A few dressed operators in place of all of T1 and T2: 6 electrons in 5 orbitals of the molecule ON1CS1 with its O–N bond stretched to 3.25 Å

The molecule CH₃NOS (SMILES ON1CS1), with its O–N bond stretched from 1.40 to 3.25 Å. Bond lengths in Å: N–S 1.77. We keep 6 electrons in 5 atom-centred combinations of RHF/6-31G orbitals, and freeze the other 34. They are 1 = sp(N→S), 2 = sp(S→N), 3 = p(O→N), 4 = p(N→O), 5 = p(S).

H = Σ h_pq E_pq + ½ Σ (pq|rs)(E_pq E_rs − δ_qr E_ps), where E_pq = a_p†a_q + b_p†b_q, and a and b annihilate up and down electrons. Our bounds are for this finite model, defined by these rounded integrals, with h_pq = h_qp, (pq|rs) = (qp|rs) = (rs|pq) and all others zero. All energies are in millihartree.
h11 = −2409, h22 = −2160, h33 = −1371, h44 = −2170, h55 = −1955, h12 = −320, h13 = 6, h14 = −9, h15 = 9, h23 = 6, h24 = 8, h25 = −4, h34 = 5, h35 = −6, h45 = −64
(11|11) = 798, (11|22) = 374, (11|33) = 169, (11|44) = 656, (11|55) = 291, (22|22) = 550, (22|33) = 133, (22|44) = 314, (22|55) = 450, (33|33) = 727, (33|44) = 180, (33|55) = 127, (44|44) = 693, (44|55) = 262, (55|55) = 478
(12|12) = 11, (14|14) = 46, (15|15) = 1, (24|24) = 2, (25|25) = 35, (34|34) = 2, (45|45) = 2
(11|12) = 2, (11|15) = −1, (11|23) = −2, (11|24) = 1, (11|25) = −2, (11|34) = −17, (11|35) = 4, (11|45) = −3, (22|12) = 20, (22|14) = −1, (22|15) = −1, (22|23) = −3, (22|24) = −2, (22|34) = −3, (22|35) = 1, (22|45) = 2, (33|12) = 1, (33|13) = 2, (33|14) = 2, (33|15) = 1, (33|23) = 1, (33|24) = 3, (33|25) = 4, (33|34) = −11, (44|12) = −5, (44|14) = 1, (44|15) = −1, (44|23) = −1, (44|24) = 2, (44|25) = −2, (44|34) = −16, (44|35) = 4, (44|45) = −7, (55|12) = 6, (55|14) = −1, (55|15) = −1, (55|23) = −2, (55|24) = −2, (55|25) = −1, (55|34) = −1, (55|45) = −2
(12|34) = 1, (12|45) = 3, (13|14) = −2, (14|15) = 1, (14|23) = 1, (14|24) = 1, (14|25) = 8, (15|24) = 1, (23|25) = 1, (24|25) = 4, (34|45) = 1

Can we bound the energy E of the lowest singlet to within 0.5 with a few well-chosen sums of cubic operators? The variational 2-RDM (two-electron reduced density matrix) lower bound, or bootstrap, is a semidefinite program. Its unknowns are the one- and two-body moments (expectation values), and it minimizes ⟨H⟩ under conditions that the true state meets. The moments that it finds, the minimizer, need not be those of any state. They can be taken real, and averaged over spin rotations. We start with the sum rules ⟨N⟩ = 6, ⟨E_pq N⟩ = 6⟨E_pq⟩ and ⟨S²⟩ = 0, and with ⟨O†O⟩ ≥ 0 for every O that removes two electrons (the P condition), adds two (Q) or moves one (G). The three-index conditions T1 and T2 are large, so we impose them only on a few chosen operators, such as eigenvectors of their matrices at the current minimizer. Each can give a separate inequality, or a row of a small matrix, which covers their combinations too. At each step we try further conditions, shortlist them by their results, and from that list keep the cheapest that meets the target, or else the cheapest that gains at least two thirds as much as the best.

For orbital 1, say, α1 = a1†a1, β1 = b1†b1, α1′ = 1 − α1, n1 = E11, m1 = 2 − n1, q1 = n1 − 1, S1 is its spin, and z1 and s1 project on zero and single occupation. A configuration lists the number of electrons in each orbital. The upper bound comes from a trial state, here the lowest singlet eigenvector, at −8014.74. Its main configurations, with their weights rounded down, are 11112 53.8%, 20112 19.8%, 02112 13.5%, 11121 5.6%, 02121 3.8%, 20121 0.91%. Numbers are computed in floating point unless they are called proved. Proved bounds are rounded outwards. Unproved energies and gains can be off by 1 in their last digit, as we round them so that they add up. Working uses the printed numbers, an expectation value given without working uses the unrounded moments, and a 0 may be a small number rounded.

Step 1. P, Q and G give −8017.81, which leaves a gap of 3.07. We show a few of the moments, rounded, in units of 10⁻⁴. We mostly pick ones that differ a lot from the trial state's, or that a test below depends on.
moment | meaning | trial state | minimizer
q2q4 | excess electrons in sp(S→N) times excess electrons in p(N→O) | 322 | 365
S1·S3 | spin correlation of sp(N→S) and p(O→N) | −354 | −628
S1·S4 | spin correlation of sp(N→S) and p(N→O) | 310 | 573
S2·S3 | spin correlation of sp(S→N) and p(O→N) | 298 | 577
S2·S4 | spin correlation of sp(S→N) and p(N→O) | −332 | −600
E43 | an electron from p(O→N) to p(N→O) | 2341 | 2380
E45 | an electron from p(S) to p(N→O) | 3019 | 3059
Against the trial state, the minimizer changes the terms of H that move no electrons by −5.0. Among the others, it saves most on moving an electron from p(S) to p(N→O) (−0.6), then an electron from p(O→N) to p(N→O) (−0.6), then a pair from p(S) to sp(S→N) (−0.4).

Erdahl's T1 condition is ⟨O†O + OO†⟩ ≥ 0 for any sum O of products of three annihilators. The three-body terms cancel. T2 is like T1, but for products of a creator followed by two annihilators.
We count one eigenvector for each spin multiplet, and mark the quartets with a star. T1's lowest eigenvalues are −84, −68, −49, −45, −31, −29, −26, −24, −19, −11, −8.5. T2's lowest eigenvalues are −131, −116, −100, −97, −93, −90, −82, −79*, −77*, −74, −70. The lowest eigenvector of T2 begins 0.42 a3†b4a2 − 0.40 a3†b4a1 + 0.31 a3†b3a2 + 0.25 a3†a4b1 + 0.22 b3†b4b2. These terms carry 54% of its weight, and on their own give ⟨O†O + OO†⟩ = 619, so the small terms are what makes it negative.

To find the numbered tests, we scan thousands of simple three-index inequalities at the minimizer, and pick a few that it breaks, favouring short ones with a large estimated gain.

T2′ extends T2 by letting each of its two squares add its own single annihilators, on any of the same orbitals, to O.
(1) This tests the spins and occupations of sp(N→S), sp(S→N) and p(N→O) with the T2′ operators u = E41a2, v = E42a1 and w = a2E21, writing (u,v) for ⟨u†v + vu†⟩.
(u,u) = ⟨½ + ½ q1q2 − ½ q1q4 − ½ q2q4 − 2 S1·S4⟩ = 1938
(v,v) = ⟨½ + ½ q1q2 − ½ q1q4 − ½ q2q4 − 2 S2·S4⟩ = 4283
(w,w) = ⟨½ − ½ q2 + ½ s2 − 2 S1·S2⟩ = 17317
(u,v) = ⟨−¼ − ¼ q1q2 + ¼ q1q4 + ¼ q2q4 − S1·S2 + S1·S4 + S2·S4⟩ = 2983
(u,w) = ⟨½ E42m2 + E12E41⟩ = 391
(v,w) = ⟨½ E42m2 − ½ E12E41⟩ = −320
For O = 19u − 13v − w, (O,O) = 361(1938) + 169(4283) + 17317 − 494(2983) − 38(391) + 26(−320) = −56018, which is impossible. The trial state gives 44175.

Three sets in braces give the orbitals for each of O's three factors. Eigenvectors halfway to the trial state are taken at the mean of its moments and the minimizer's.
A condition's cost is its number of Lagrange multipliers: one for an equation or inequality, and r(r + 1)/2 for each spin block with r rows, which makes 1000 for P, Q and G. Its gain is the rise in the bound when we add it and solve again.
To search for good orbitals for a type of condition, we estimate the gains of many choices, solve with up to three of the most promising, and list the best. Other candidates may just take the orbitals of a numbered test. In all we solve with 13 conditions, and list 11.
condition | cost | gain
lowest T1 eigenvector | 1 | 0.40
lowest T2 eigenvector | 1 | 0.40
(1) with any coefficients | 6 | 0.32
9 lowest T1 eigenvectors as separate inequalities | 9 | 0.63
9 lowest T2 eigenvectors as separate inequalities | 9 | 0.98
9 lowest T2 eigenvectors as one matrix | 31 | 1.10
9 lowest T2 eigenvectors halfway to the trial state as one matrix | 31 | 1.37
9 lowest T1 eigenvectors as one matrix | 45 | 1.04
T1 on {1}{1,4,5}{2,4,5} | 72 | 0.62
12 lowest T1 eigenvectors as one matrix | 78 | 1.18
T2′ on the commutators [H, a_p] | 120 | 0.00
We keep the 9 lowest T2 eigenvectors as separate inequalities, and the gap falls to 2.09.

Step 2.
moment | meaning | trial state | minimizer
s1 | sp(N→S) singly occupied | 6080 | 6111
S1·S3 | spin correlation of sp(N→S) and p(O→N) | −354 | −486
S2·S4 | spin correlation of sp(S→N) and p(N→O) | −332 | −454
E43 | an electron from p(O→N) to p(N→O) | 2341 | 2415
E21m1 | an electron from sp(N→S) to sp(S→N), times holes in sp(N→S) | 4530 | 4510

T1's lowest eigenvalues are −38, −24, −23, −17, −14, −8.8, −3.7, −0.7. T2's lowest eigenvalues are −62, −51, −49, −43, −41, −37*, −36, −36, −36*, −32, −30. The lowest eigenvector of T2 begins 0.23 a4†a5b3 + 0.21 a3†b4a4 − 0.21 a1†b4a4 − 0.19 a4†b3a1 + 0.19 a4†b4a4. These terms carry 21% of its weight, and on their own give ⟨O†O + OO†⟩ = 336.

(2) This tests the amplitude for moving an electron from sp(N→S) to sp(S→N) with the T1 operators u = a1b1a2, v = a1a2b2 and w = a2a5b5.
(u,u) = ⟨α1β1α2 + α1′β1′α2′⟩ = ⟨½ − ½ s1 + ½ q1q2⟩ = 11
(v,v) = ⟨α1α2β2 + α1′α2′β2′⟩ = ⟨½ − ½ s2 + ½ q1q2⟩ = 18
(w,w) = ⟨α2α5β5 + α2′α5′β5′⟩ = ⟨½ + ½ q2 − ½ m5 + z5 − ½ q2m5⟩ = 4080
(u,v) = ⟨b2†b1 − b2†b1α1 − b2†b1α2⟩ = ⟨−½ E21n2 + ½ E21m1⟩ = −22
(u,w) = ⟨a1†b1†b5a5⟩ = ⟨½ E15²⟩ = −104
(v,w) = ⟨−a1†b2†b5a5⟩ = ⟨−½ E15E25⟩ = −143
For O = 20u + 18v + w, (O,O) = 400(11) + 324(18) + 4080 + 720(−22) + 40(−104) + 36(−143) = −10836, which is impossible. The trial state gives 2018. Mixing in 10836/12854 ≈ 84% of the trial state would repair it, so alone it can close at most that much of the gap.

condition | cost | gain
lowest T2 eigenvector | 1 | 0.08
(2) alone | 1 | 0.09
8 lowest T1 eigenvectors as separate inequalities | 8 | 0.13
9 lowest T2 eigenvectors as separate inequalities | 9 | 0.24
6 lowest T1 eigenvectors halfway to the trial state as one matrix | 21 | 0.27
9 lowest T2 eigenvectors as one matrix | 31 | 0.35
8 lowest T1 eigenvectors as one matrix | 36 | 0.35
9 lowest T2 eigenvectors in one matrix with those kept | 115 | 0.52
T1 on {1,2}{1,5}{2,4,5} | 130 | 0.33
We keep the 9 lowest T2 eigenvectors as one matrix, and the gap falls to 1.74.

Step 3.
moment | meaning | trial state | minimizer
S1·S3 | spin correlation of sp(N→S) and p(O→N) | −354 | −427
S1·S4 | spin correlation of sp(N→S) and p(N→O) | 310 | 380
S4·S5 | spin correlation of p(N→O) and p(S) | −46 | −75
E43 | an electron from p(O→N) to p(N→O) | 2341 | 2384
E25² | a pair from p(S) to sp(S→N) | −158 | −241

T1's lowest eigenvalues are −32, −25, −18, −15, −12, −6.3, −2.1, −0.5. T2's lowest eigenvalues are −49, −44, −37, −36, −35, −33*, −31, −29*, −28, −27, −25. The lowest eigenvector of T2 begins 0.41 a4†b3a3 + 0.32 a3†b4a4 − 0.23 b3†b4b3 + 0.21 b4†b4b3 − 0.18 a3†b4a3. These terms carry 40% of its weight, and on their own give ⟨O†O + OO†⟩ = 373.

(3) This tests the spins and occupations of p(O→N), p(N→O) and p(S) with the T2 operators u = b4†a3a4, v = b5†a3a5 and w = b1†a1a3.
(u,u) = ⟨α3α4β4′ + α3′α4′β4⟩ = ⟨½ s4 + ⅔ S3·S4⟩ = ½(8800) + ⅔(−6511) ≈ 59
(v,v) = ⟨α3α5β5′ + α3′α5′β5⟩ = ⟨½ m5 − z5 + ⅔ S3·S5⟩ = ½(1153) − 9 + ⅔(−770) ≈ 54
(w,w) = ⟨α1β1′α3 + α1′β1α3′⟩ = ⟨½ s1 + ⅔ S1·S3⟩ = ½(6107) + ⅔(−427) ≈ 2769
(u,v) = ⟨−a4†b5†b4a5⟩ = ⟨⅔ S4·S5⟩ = ⅔(−75) = −50
(u,w) = ⟨a1†b4†b1a4⟩ = ⟨−⅔ S1·S4⟩ = −⅔(380) ≈ −253
(v,w) = ⟨a1†b5†b1a5⟩ = ⟨−⅔ S1·S5⟩ = −⅔(0) = 0
For O = 11u + 9v + w, (O,O) = 121(59) + 81(54) + 2769 + 198(−50) + 22(−253) + 18(0) = −1184, which is impossible. The trial state gives 472. So alone it can close at most 1184/1656 ≈ 71% of the gap.

condition | cost | gain
lowest T1 eigenvector | 1 | 0.06
(3) alone | 1 | 0.03
8 lowest T1 eigenvectors as separate inequalities | 8 | 0.10
9 lowest T2 eigenvectors as separate inequalities | 9 | 0.15
6 lowest T1 eigenvectors halfway to the trial state as one matrix | 21 | 0.27
9 lowest T2 eigenvectors as one matrix | 31 | 0.24
9 lowest T2 eigenvectors halfway to the trial state as one matrix | 31 | 0.34
8 lowest T1 eigenvectors as one matrix | 36 | 0.21
T1 on {1}{1,2}{2,3,4,5} | 72 | 0.07
9 lowest T2 eigenvectors in one matrix with those kept | 252 | 0.51
We keep the 9 lowest T2 eigenvectors halfway to the trial state as one matrix, and the gap falls to 1.40.

Step 4.
moment | meaning | trial state | minimizer
m5 | holes in p(S) | 1119 | 1197
S1·S4 | spin correlation of sp(N→S) and p(N→O) | 310 | 342
S4·S5 | spin correlation of p(N→O) and p(S) | −46 | −73
E45 | an electron from p(S) to p(N→O) | 3019 | 3086
E45q2 | an electron from p(S) to p(N→O), times excess electrons in sp(S→N) | 297 | 343
Against the trial state, the minimizer changes the terms of H that move no electrons by −1.47. Among the others, it saves most on moving an electron from p(S) to p(N→O) (−0.97).

T1's lowest eigenvalues are −33, −29, −24, −15, −11, −6.9, −4.2. T2's lowest eigenvalues are −47, −43, −40*, −36, −32, −32*, −31, −28, −25, −24, −23. The lowest eigenvector of T2 begins 0.35 a4†b3a1 + 0.24 a4†b3a2 − 0.23 a4†b4a4 + 0.20 a3†b4a1 − 0.20 a1†a4b1. These terms carry 31% of its weight, and on their own give ⟨O†O + OO†⟩ = 423.

(4) This tests the amplitude for moving an electron from p(S) to p(N→O) with the T1 operators u = a1a2b4, v = a1a2b5 and w = b1a2a4.
(u,u) = ⟨α1α2β4 + α1′α2′β4′⟩ = ⟨¼ + ¼ q1q2 + ¼ q1q4 + ¼ q2q4 + ⅓ S1·S2 − ⅓ S1·S4 − ⅓ S2·S4⟩ = 19
(v,v) = ⟨α1α2β5 + α1′α2′β5′⟩ = ⟨¼ + ¼ q1 + ¼ q2 + ¼ q1q2 − ¼ q1m5 − ¼ q2m5 + ⅓ S1·S2 − ⅓ S1·S5 − ⅓ S2·S5⟩ = 33
(w,w) = ⟨β1α2α4 + β1′α2′α4′⟩ = ⟨¼ + ¼ q1q2 + ¼ q1q4 + ¼ q2q4 − ⅓ S1·S2 − ⅓ S1·S4 + ⅓ S2·S4⟩ = 2799
(u,v) = ⟨−b4†b5 + b4†b5α1 + b4†b5α2⟩ = ⟨⅙ E45 + ⅓ E45q1 + ⅓ E45q2 + ⅙ E15E41 + ⅙ E25E42⟩ = 14
(u,w) = ⟨−a1†b4†b1a4⟩ = ⟨⅔ S1·S4⟩ = 228
(v,w) = ⟨−a4†b1†b5a1⟩ = ⟨−⅙ E45 − ⅙ E45q1 − ⅓ E15E41⟩ = −45
For O = 11u − 5v − w, (O,O) = 121(19) + 25(33) + 2799 − 110(14) − 22(228) + 10(−45) = −1083, which is impossible. The trial state gives 751.

We solve with 12 conditions, and list 10.
condition | cost | gain
lowest T1 eigenvector | 1 | 0.10
(4) with any coefficients | 6 | 0.02
7 lowest T1 eigenvectors as separate inequalities | 7 | 0.17
9 lowest T2 eigenvectors as separate inequalities | 9 | 0.20
6 lowest T1 eigenvectors halfway to the trial state as one matrix | 21 | 0.28
7 lowest T1 eigenvectors as one matrix | 28 | 0.27
9 lowest T2 eigenvectors as one matrix | 31 | 0.23
T1 on {1}{2,4,5}{1,2,4,5} | 84 | 0.12
18 lowest T2 eigenvectors as one matrix | 115 | 0.44
9 lowest T2 eigenvectors in one matrix with those kept | 442 | 0.52
We keep the 18 lowest T2 eigenvectors as one matrix, and the gap falls to 0.96.

Step 5.
moment | meaning | trial state | minimizer
S1·S2 | spin correlation of sp(N→S) and sp(S→N) | −4518 | −4530
S1·S3 | spin correlation of sp(N→S) and p(O→N) | −354 | −332
S2·S3 | spin correlation of sp(S→N) and p(O→N) | 298 | 279
S2·S4 | spin correlation of sp(S→N) and p(N→O) | −332 | −312
E43 | an electron from p(O→N) to p(N→O) | 2341 | 2368

T1's lowest eigenvalues are −11, −8.0, −6.2, −4.1, −2.7. T2's lowest eigenvalues are −14, −14, −13, −12, −11, −10*, −9.5, −9.4*, −8.8, −8.5*, −8.5. The lowest eigenvector of T2 begins 0.35 b5†b2b1 + 0.27 a3†b4a1 + 0.23 a3†b4a2 − 0.21 a3†b5a3 + 0.19 a5†b2a1. These terms carry 33% of its weight, and on their own give ⟨O†O + OO†⟩ = 405.

(5) This tests the amplitude for moving an electron from sp(N→S) to p(N→O) with the T2 operators u = b3†a1a2 and v = b3†a2a4.
(u,u) = ⟨α1α2β3′ + α1′α2′β3⟩ = ⟨¼ + ¼ q1q2 − ¼ q1q3 − ¼ q2q3 + ⅓ S1·S2 + ⅓ S1·S3 + ⅓ S2·S3⟩ = 2500 + ¼(−3881) − ¼(48) − ¼(−38) + ⅓(−4530) + ⅓(−332) + ⅓(279) ≈ −0.4, which is already impossible
(v,v) = ⟨α2β3′α4 + α2′β3α4′⟩ = ⟨¼ − ¼ q2q3 + ¼ q2q4 − ¼ q3q4 + ⅓ S2·S3 + ⅓ S2·S4 + ⅓ S3·S4⟩ = 2500 − ¼(−38) + ¼(355) − ¼(−144) + ⅓(279) + ⅓(−312) + ⅓(−6511) ≈ 453
(u,v) = ⟨−a4†a1α2 + a4†a1β3⟩ = ⟨⅙ E41 − ⅙ E41q2 + ⅓ E41q3 + ⅙ E21E42 + ⅙ E31E43⟩ = ⅙(233) − ⅙(124) + ⅓(16) + ⅙(−487) + ⅙(499) = 25.5
For O = 17u − v, (O,O) = 289(−0.4) + 453 − 34(25.5) ≈ −530, which is impossible. The trial state gives 654.

We solve with 11 conditions, and list 9.
condition | cost | gain
lowest T1 eigenvector | 1 | 0.06
(5) with any coefficients | 3 | 0.00
5 lowest T1 eigenvectors as separate inequalities | 5 | 0.10
9 lowest T2 eigenvectors as separate inequalities | 9 | 0.09
5 lowest T1 eigenvectors as one matrix | 15 | 0.12
9 lowest T2 eigenvectors as one matrix | 31 | 0.17
18 lowest T2 eigenvectors as one matrix | 99 | 0.24
T1 on {3}{1,3,4}{2,3,4,5} | 135 | 0.06
9 lowest T2 eigenvectors in one matrix with those kept | 981 | 0.48
We keep the 9 lowest T2 eigenvectors in one matrix with those kept, and the gap falls to 0.48.

These five additions cost 1167, and meet the target. Leaving out each addition in turn would lose 0.00, 0.00, 0.00, 0.00 and 0.48. So step 4's addition, the costliest that the target can spare, could now be dropped, which would save 115 and leave a gap of 0.48. For comparison, P, Q and G would leave 0.91 with all of T1 at a cost of 875, or 0.10 with all of T2′ at a cost of 10455.

For the conditions that we kept, the Lagrange multipliers write H as a constant plus terms with nonnegative expectation values (a sum-of-squares certificate, too long to print). Rounding them and the trial state, checking in exact arithmetic and rounding the result outwards proves −8015.23 ≤ E ≤ −8014.74.
Evaluating the certificate in the trial state shows where the remaining gap is, rounded so as to add up: 0.01 in P, 0.04 in Q, 0.21 in G and 0.22 in step 5's addition. The other conditions have under 0.01 each.